A one-dimensional cluster A₂BC with contact forces

The real line holds two bosons A of mass 1, one particle B of mass 2 and one particle C of mass 4. H = Σpᵢ²/2mᵢ + Σgᵢⱼδ(xᵢ − xⱼ) over six pairs (ħ = 1), where g(AA) = −2, g(AB) = −1, g(AC) = −2 and g(BC) = 0. Is A₂BC stable, and where is the bottom E of its spectrum?

Decimal bounds, including those on the margin of stability, are rounded outwards (lower ones down, upper ones up). Percentages come from the printed bounds.

A pair of reduced mass μ has the cusp exp(−κ|x|), with κ = −μg: κ(AA) = 2 × 1/2 = 1, κ(AB) = 1 × 2/3 = 2/3, κ(AC) = 2 × 4/5 = 8/5 and κ(BC) = 0 × 4/3 = 0. So A₂ is bound at −½ × 1 × 2 = −1, AB is bound at −½ × 2/3 × 1 = −1/3 and AC is bound at −½ × 8/5 × 2 = −8/5.

Hall–Post: the internal kinetic energy is the sum of the pairs' relative ones with weights (mᵢ + mⱼ)/8, and each weight divides that pair's energy. That gives E ≥ −1/(1/4) − 2 × (1/3)/(3/8) − 2 × (8/5)/(5/8) = −2452/225 ≥ −10.8978.

Barta: E is at least the least Hψ/ψ of any positive ψ. The product ψ of the six cusps cancels every δ, and decays in each gap at the rate a = Σκ of the pairs spanning it. With vᵢ = −∂ᵢ ln ψ/mᵢ, the six orderings up to reflection have
ordering | a | v | Hψ/ψ = −Σ½mv² | probability, rounded to sum to 1
AABC | 49/15, 68/15, 16/5 | −49/15, −19/15, 2/3, 4/5 | −2401/450 − 361/450 − 4/9 − 32/25 = −1769/225 | 0.0776
AACB | 49/15, 68/15, 4/3 | −49/15, −19/15, 4/5, 2/3 | −2401/450 − 361/450 − 32/25 − 4/9 = −1769/225 | 0.1864
ABAC | 49/15, 49/15, 16/5 | −49/15, 0, 1/15, 4/5 | −2401/450 − 1/450 − 32/25 = −1489/225 | 0.1078
ABCA | 49/15, 49/15, 49/15 | −49/15, 0, 0, 49/15 | −2401/450 − 2401/450 = −2401/225 | 0.1056
ACAB | 49/15, 49/15, 4/3 | −49/15, 0, 29/15, 2/3 | −2401/450 − 841/450 − 4/9 = −1721/225 | 0.2586
BAAC | 4/3, 49/15, 16/5 | −2/3, −29/15, 1/15, 4/5 | −4/9 − 841/450 − 1/450 − 32/25 = −809/225 | 0.2640
The least value, in ABCA, proves E ≥ −2401/225 ≥ −10.6712. The probabilities go as 1/Πa, and averaging with their unrounded values gives E ≤ −31115/4547 ≤ −6.8429.

The v need not be a gradient. Squaring ∂ᵢ + mᵢvᵢ proves E ≥ −max Σ½mv² whenever the separation speeds of two neighbours, before and after their exchange, add up to at least −2g: 4 for AA, 2 for AB, 4 for AC and 0 for BC. The optimum rounds to this, with v reversed and negated in mirror images.
ordering | v | Σ½mv²
AABC | −3.17, −1.17, 0.72, 0.72 | 7.2641
AACB | −3.17, −1.17, 0.72, 0.72 | 7.2641
ABAC | −3.12, −0.39, −0.28, 1.05 | 7.2635
ABCA | −2.72, 0.01, 0.01, 2.68 | 7.2907
ACAB | −2.91, −0.28, 1.83, 1.1 | 7.2753
BAAC | −1.39, −2.12, −0.12, 1.25 | 7.3115
In ACAB, for instance, AC has 2.63 + 1.37 = 4 with CAAB, CA has 2.11 + 1.89 = 4 with AACB and AB has −0.73 + 2.73 = 2 with ACBA. Hence E ≥ −7.3115.

For an upper bound, let the rate in a gap depend freely on the two groups that it separates: a = 3.1 for A–ABC, 1.9 for B–A₂C, 3.9 for C–A₂B, 4.4 for A₂–BC and 3.7 for AB–AC.
ordering | probability, rounded to sum to 1 | v | Σ½mv² | contacts Σga
AABC | 0.0988 | −3.1, −1.3, 0.25, 0.975 | 7.614 | −6.2 − 4.4 = −10.6
AACB | 0.2029 | −3.1, −1.3, 0.625, 0.95 | 7.334 | −6.2 − 8.8 = −15
ABAC | 0.1175 | −3.1, −0.3, −0.2, 0.975 | 6.816 | −3.1 − 3.7 − 7.8 = −14.6
ABCA | 0.1479 | −3.1, −0.3, 0.15, 3.1 | 9.745 | −3.1 − 6.2 = −9.3
ACAB | 0.2412 | −3.1, −0.15, 1.8, 0.95 | 7.373 | −6.2 − 7.4 − 1.9 = −15.5
BAAC | 0.1917 | −0.95, −1.8, −0.2, 0.975 | 4.444 | −1.9 − 7.4 − 7.8 = −17.1
The unrounded entries give E ≤ −7.0864, and sums of 3, 8 and 24 such functions, with identical particles told apart and then symmetrized, give −7.1325, −7.1502 and −7.1561 (0.81 s).

Against E ≤ −7.1561, relative gaps are 52% for Hall–Post, 49% for Barta and 1.7% for the unrounded v, whose bound is −7.2781 (9 ms). Uncertified, the optimum's multipliers (and the trial state) give probability 0.233 (0.241) to ACAB, 0.216 (0.209) to AACB and 0.136 (0.168) to BAAC, the trial state's three likeliest orderings, while ⟨δ⟩ is 1.69 (1.65) for AA, 1.36 (1.29) for AB, 2.12 (2.10) for AC and 1.13 (1.27) for BC.

The same bound on the fragments gives thresholds of at least −5.6137 for B + A₂C, at least −2.1680 for A + ABC, at least −2.1672 for C + A₂B, −29/15 for AB + AC and −1 for A₂ + BC. So A₂BC is stable, by at least 1.5424, or about 22% of |E|.